9 to 19 fermions held together by an exponential well in one dimension

N identical fermions move in the one-dimensional continuum at zero total momentum, with H = Σpᵢ²/2m + Σv(rᵢⱼ) over all pairs and v(r) = −4 exp(−r). Units are ħ = m = 1. They have three spin states. Bound the bottom E of the spectrum when these hold 3 + 3 + 3, 4 + 4 + 3, 5 + 4 + 4 or 7 + 6 + 6 particles.

Bounds are rounded outwards (lower ones down, upper ones up), with each boson energy in the summary rounded up. Gaps come from the printed numbers.

Pairs. At zero total momentum H is the sum over pairs of ap² + v with a = 2/N (Hall–Post), so an even pair is above that operator's lowest even level, and an odd pair above its lowest odd one (0 if there is none). Even pairs outnumber odd ones by at most Σ(column − row) over the Young diagram whose columns are the spin populations.
Stars. H is also half the sum, over each choice of a central particle, of the others moving independently around it in ap² + v with a = 1/(N − 1) (Lévy-Leblond). They must fill its levels by Pauli's rule. Let Fₙ be the sum of the lowest n, and F′ₙ the same for particles that must vanish at the centre, which see each odd level twice. A spin state with n particles then contributes [(N − n)Fₙ + nF′ₙ₋₁]/2.
Upper bounds come from determinants of oscillator orbitals, the lowest being exp(−r²/2s). With Q quanta, their internal kinetic energy is (Q + (1/2)(N − 1))/2s, and their potential energy is a sum of Talmi integrals Iₖ, the means of v in the densities r²ᵏ exp(−r²/2s). As v is concave in r², any tangent α + λr² lies above it, and that solvable problem bounds E from the same side (envelope theory).

N = 3 + 3 + 3. At a = 2/9 the even and odd levels are at least −2.656 and −1.257. The diagram gives 0, so at least 18 of the 36 pairs are odd, and E ≥ 18 × (−2.656) + 18 × (−1.257) ≥ −70.44. At a = 1/8 the lowest states are at or above −2.861, −1.620, −0.999 and −0.550, so E ≥ 9 F₃ + 4.5 F′₂ = 9 × (−5.480) + 4.5 × (−3.240) ≥ −63.90. The determinant has Q = 9 and ⟨H⟩ = 6.5/s + (963/64)I₀ + (225/16)I₁ − (27/32)I₂ + (45/16)I₃ + (315/64)I₄. At s = 0.312, I₀, I₁, … ≈ −2.6951, −1.7533, −1.3077, −1.0329, −0.84338, so ⟨H⟩ ≈ 20.833 − 71.161 and E ≤ −50.32. The tangent at r = 0.896 has α ≈ −2.3643 and λ ≈ 0.91116, so E ≤ 36α + 13√(18λ) ≤ −32.46.

N = 4 + 4 + 3. At a = 2/11 the even and odd levels are at least −2.731 and −1.386. The diagram gives −5, so at least 30 of the 55 pairs are odd, and E ≥ 25 × (−2.731) + 30 × (−1.386) ≥ −109.9. At a = 1/10 the lowest states are at or above −2.934, −1.754, −1.144, −0.689 and −0.396, so E ≥ 7 F₄ + 4 F′₃ + 4 F₃ + 1.5 F′₂ = 7 × (−6.521) + 4 × (−4.197) + 4 × (−5.832) + 1.5 × (−3.508) ≥ −91.1. The determinant has Q = 15 and ⟨H⟩ = 10/s + ⟨V⟩. At s = 0.313, ⟨H⟩ ≈ 31.95 − 102.16 and E ≤ −70.2. The tangent at r = 0.995 has α ≈ −2.215 and λ ≈ 0.7432, so E ≤ 55α + 20√(22λ) ≤ −40.9.

N = 5 + 4 + 4. At a = 2/13 the even and odd levels are at least −2.790 and −1.492. The diagram gives −10, so at least 44 of the 78 pairs are odd, and E ≥ 34 × (−2.790) + 44 × (−1.492) ≥ −160.6. At a = 1/12 the lowest states are at or above −2.990, −1.860, −1.262, −0.805, −0.500 and −0.273, so E ≥ 4 F₅ + 2.5 F′₄ + 9 F₄ + 4 F′₃ = 4 × (−7.417) + 2.5 × (−5.330) + 9 × (−6.917) + 4 × (−4.525) ≥ −123.4. The determinant has Q = 22 and ⟨H⟩ = 14/s + ⟨V⟩. At s = 0.31, ⟨H⟩ ≈ 45.2 − 138.7 and E ≤ −93.5. The tangent at r = 1.07 has α ≈ −2.106 and λ ≈ 0.6411, so E ≤ 78α + 28√(26λ) ≤ −49.9.

N = 7 + 6 + 6. At a = 2/19 the even and odd levels are at least −2.917 and −1.723. The diagram gives −33, so at least 102 of the 171 pairs are odd, and E ≥ 69 × (−2.917) + 102 × (−1.723) ≥ −377.1. At a = 1/18 the lowest states are at or above −3.106, −2.083, −1.518, −1.070, −0.751, −0.496, −0.313 and −0.174, so E ≥ 6 F₇ + 3.5 F′₆ + 13 F₆ + 6 F′₅ = 6 × (−9.337) + 3.5 × (−7.298) + 13 × (−9.024) + 6 × (−6.802) ≥ −239.7. The determinant has Q = 51 and ⟨H⟩ = 30/s + ⟨V⟩. At s = 0.311, ⟨H⟩ ≈ 96.5 − 270.9 and E ≤ −174.4. The tangent at r = 1.28 has α ≈ −1.824 and λ ≈ 0.4344, so E ≤ 171α + 60√(38λ) ≤ −68.1.

Summary. The first bound puts every pair in the even level. The gap is between the best lower bound and the upper one, relative to the size of the lower bound.
N | no Pauli rule | parity | stars | upper bound | gap
3 + 3 + 3 | −95.62 | −70.44 | −63.90 | −50.32 | 21% (stars)
4 + 4 + 3 | −150.3 | −109.9 | −91.1 | −70.2 | 23% (stars)
5 + 4 + 4 | −217.7 | −160.6 | −123.4 | −93.5 | 24% (stars)
7 + 6 + 6 | −498.9 | −377.1 | −239.7 | −174.4 | 27% (stars)
Subtracting the energy of a Gaussian state of as many bosons proves that antisymmetry costs at least −63.90 + 95.10 = 31.20 for N = 9, −91.1 + 149.4 = 58.3 for N = 11, −123.4 + 216.7 = 93.3 for N = 13 and −239.7 + 497.1 = 257.4 for N = 19.